Intermediate Hamiltonians for a spiked oscillator

In the continuum in three dimensions, H = −∇² + V(r) (ħ = 1, mass ½), with V(r) = r² + 1/r⁶. Bound the lowest level E with ℓ = 0 and with ℓ = 1, by splitting off a solvable harmonic Hamiltonian H₀ and projecting the rest on N functions. Errors, in brackets, are relative to the kinetic energy.

Bounds are rounded outwards (lower ones down, upper ones up). Errors come from the printed numbers.

Write H = H₀ + W with W > 0. By Cauchy–Schwarz, W ≥ Σ|i⟩(B⁻¹)ᵢⱼ⟨j| for any N functions, where Bᵢⱼ = ⟨i|1/W|j⟩. Bazley takes H₀'s lowest eigenstates, so the levels are bounded below by those of an N×N matrix, but capped at the first level of H₀ that is left out. Ritz's upper bound uses ⟨i|W|j⟩ in place of B⁻¹. Integrals and eigenvalues are enclosed in interval arithmetic, and errors are measured from the middle of a validated node count's interval. The tables give that matrix's lowest eigenvalue, the cap, and the resulting bounds.

For ℓ = 0, 4.6599 < E < 4.6600, with a kinetic energy near 1.47, and the next level is between 9.2061 and 9.2062, with a kinetic energy near 3.56. The base potential r² leaves W = 1/r⁶. H₀'s levels begin 3, 7 and 11, and its first two reduced radial functions are r e^(−r²/2) and (1 − 2r²/3)r e^(−r²/2). In the first, ⟨1/W⟩ = 105/8 = 13.125, whose inverse 0.0761905 replaces a ⟨W⟩ that diverges. For N = 2, with normalized functions, B ≈ [[13.12500, −32.14955], [−32.14955, 118.1250]] and B⁻¹ ≈ [[0.228571, 0.0622092], [0.0622092, 0.0253968]].
N | matrix's lowest | cap | lower | Ritz | lower, next level
1 | 3.076 | 7 | 3.07 (108%) | infinite | 7.00 (62%)
2 | 3.228 | 11 | 3.22 (98%) | not tried | 7.02 (61%)
3 | 3.439 | 15 | 3.43 (84%) | not tried | 7.11 (59%)
4 | 3.685 | 19 | 3.68 (67%) | not tried | 7.30 (54%)
6 | 4.142 | 27 | 4.14 (35%) | not tried | 7.94 (36%)

Lowering the base to r² − 6 makes W more nearly constant, but lowers the caps. In its lowest state, ⟨1/W⟩ ≈ 0.1231662, whose inverse 8.11911 replaces a ⟨W⟩ that diverges. For N = 2, with normalized functions, B ≈ [[0.1231662, −0.03633582], [−0.03633582, 0.1318810]] and B⁻¹ ≈ [[8.83744, 2.43489], [2.43489, 8.25345]].
N | matrix's lowest | cap | lower | Ritz | lower, next level
1 | 5.119 | 1 | 1.00 (249%) | infinite | 1.00 (231%)
2 | 4.5712 | 5 | 4.571 (6.1%) | not tried | 5.00 (118%)
3 | 4.5788 | 9 | 4.578 (5.6%) | not tried | 9.00 (5.8%)
4 | 4.6037 | 13 | 4.603 (3.9%) | not tried | 9.110 (2.7%)
6 | 4.6318 | 21 | 4.631 (2.0%) | not tried | 9.154 (1.5%)
The cap sets the lower bound on E at N = 1.
The lowered base gives the better lower bound on E at N = 2, 3, 4 and 6.

For ℓ = 1, 5.6074 < E < 5.6075, with a kinetic energy near 2.23, and the next level is between 9.975 and 9.976, with a kinetic energy near 4.19. With the base r², H₀'s levels begin 5, 9 and 13, and its first two reduced radial functions are r²e^(−r²/2) and (1 − 2r²/5)r²e^(−r²/2). In the first, ⟨1/W⟩ = 315/8 = 39.375, whose inverse 0.0253968 replaces a ⟨W⟩ that diverges. For N = 2, with normalized functions, B ≈ [[39.3750, −74.7088], [−74.7088, 228.375]] and B⁻¹ ≈ [[0.0669552, 0.0219032], [0.0219032, 0.0115440]].
N | matrix's lowest | cap | lower | Ritz | lower, next level
1 | 5.025 | 9 | 5.02 (26%) | infinite | 9.00 (23%)
2 | 5.067 | 13 | 5.06 (25%) | not tried | 9.01 (23%)
3 | 5.117 | 17 | 5.11 (22%) | not tried | 9.04 (22%)
4 | 5.171 | 21 | 5.17 (20%) | not tried | 9.09 (21%)
6 | 5.278 | 29 | 5.27 (15%) | not tried | 9.24 (18%)

Lowering the base to r² − 6 makes W more nearly constant, but lowers the caps. In its lowest state, ⟨1/W⟩ ≈ 0.1528343, whose inverse 6.54303 replaces a ⟨W⟩ that diverges. For N = 2, with normalized functions, B ≈ [[0.1528343, −0.01489359], [−0.01489359, 0.1486759]] and B⁻¹ ≈ [[6.60754, 0.661909], [0.661909, 6.79235]].
N | matrix's lowest | cap | lower | Ritz | lower, next level
1 | 5.5430 | 3 | 3.00 (117%) | infinite | 3.00 (166%)
2 | 5.505 | 7 | 5.50 (4.8%) | not tried | 7.00 (71%)
3 | 5.5134 | 11 | 5.513 (4.2%) | not tried | 9.79 (4.4%)
4 | 5.5289 | 15 | 5.528 (3.6%) | not tried | 9.81 (3.9%)
6 | 5.5582 | 23 | 5.558 (2.2%) | not tried | 9.86 (2.8%)
The cap sets the lower bound on E at N = 1.
The lowered base gives the better lower bound on E at N = 2, 3, 4 and 6.